A sum of squares for two coupled anharmonic coordinates

(a) A particle in two dimensions has H = −∇² + V with V = 9x²y² + 2y⁴ + xy² + 2x² + y²/4 (ħ²/2m = 1). E₀ is its lowest energy. Enclose E₀ between a sum of squares and a Gaussian.
(b) As in (a), with V = 9x²y² + 2y⁴ + xy² + 2x² + y².
(c) As in (a), with V = 9x²y² + 2y⁴ + xy² + 2x² + 2y².

Bounds are rounded outwards (lower ones down, upper ones up). Gaps and percentages come from the rounded numbers as printed.

(a) For any real vector field W, H = ΣAᵢ†Aᵢ + U with Aᵢ = ∂ᵢ + Wᵢ and U = V + div W − |W|². So E₀ ≥ min U.

W = (4x/3, 4y/3) has div W = 8/3 and |W|² = 16x²/9 + 16y²/9, so
  U = 9x²y² + 2y⁴ + xy² + 2x²/9 − 55y²/36 + 8/3
    = 2(y² − 4/9)² + 9(xy + y/18)² + 2x²/9 + 2y²/9 + 184/81
and E₀ ≥ 184/81 > 2.27.

W = (7x/5, 7y/5) has div W = 14/5 and |W|² = 49x²/25 + 49y²/25, so
  U = 9x²y² + 2y⁴ + xy² + x²/25 − 171y²/100 + 14/5
    = 2(y² − 11/25)² + 9(xy + y/18)² + x²/25 + y²/45 + 1508/625
and E₀ ≥ 1508/625 > 2.41.

Upper bound. Let ψ² be Gaussian with variances (α, β) and mean (x₀, 0), so that its kinetic energy is 1/(4α) + 1/(4β). Here ⟨V⟩ = 9x₀²β + 9αβ + 6β² + x₀β + 2x₀² + 2α + β/4. With α = 1/4, β = 1/4 and x₀ = 0, E₀ ≤ (1 + 1) + (9/16 + 3/8 + 1/2 + 1/16) = 7/2 = 3.5.

So 2.41 ≤ E₀ ≤ 3.50, a gap of 32% of the zero-point energy. Numerically (uncertified) E₀ ≈ 3.420. On the same scale the lower bounds 2.27 and 2.41 miss it by 34% and 30%, and the upper by 2.3%.

(b) W = (7x/5, 7y/5) has div W = 14/5 and |W|² = 49x²/25 + 49y²/25, so
  U = 9x²y² + 2y⁴ + xy² + x²/25 − 24y²/25 + 14/5
    = 2(y² − 29/100)² + 9(xy + y/18)² + x²/25 + 31y²/180 + 13159/5000
and E₀ ≥ 13159/5000 > 2.631.

Upper bound. Here ⟨V⟩ = 9x₀²β + 9αβ + 6β² + x₀β + 2x₀² + 2α + β. With α = 3/10, β = 1/5 and x₀ = −1/50, E₀ ≤ (5/6 + 5/4) + (6759/12500 + 6/25 − 1/250 + 751/1250 + 1/5) = 68641/18750 < 3.661.

So 2.631 ≤ E₀ ≤ 3.661, a gap of 29% of the zero-point energy. Numerically (uncertified) E₀ ≈ 3.5874. On the same scale the lower bound misses it by 27%, and the upper by 2.1%.

(c) W = (7x/5, 7y/5) has div W = 14/5 and |W|² = 49x²/25 + 49y²/25, so
  U = 9x²y² + 2y⁴ + xy² + x²/25 + y²/25 + 14/5
    = 2(y² − x/12 − 47/300)² + 9(xy + 2y/27)² + (47/1800)(x − 1)² + 50y²/81 + 1703/625
and E₀ ≥ 1703/625 > 2.72.

W = (7x/5, 9y/5) has div W = 16/5 and |W|² = 49x²/25 + 81y²/25, so
  U = 9x²y² + 2y⁴ + xy² + x²/25 − 31y²/25 + 16/5
    = 2(y² − 9/25)² + 9(xy + y/18)² + x²/25 + 31y²/180 + 1838/625
and E₀ ≥ 1838/625 > 2.94.

Upper bound. Here ⟨V⟩ = 9x₀²β + 9αβ + 6β² + x₀β + 2x₀² + 2α + 2β. With α = 1/4, β = 1/6 and x₀ = −1/40, E₀ ≤ (1 + 3/2) + (1203/3200 + 1/6 − 1/240 + 401/800 + 1/3) = 37181/9600 < 3.88.

So 2.94 ≤ E₀ ≤ 3.88, a gap of 25% of the zero-point energy. Numerically (uncertified) E₀ ≈ 3.795. On the same scale the lower bounds 2.72 and 2.94 miss it by 28% and 23%, and the upper by 2.2%.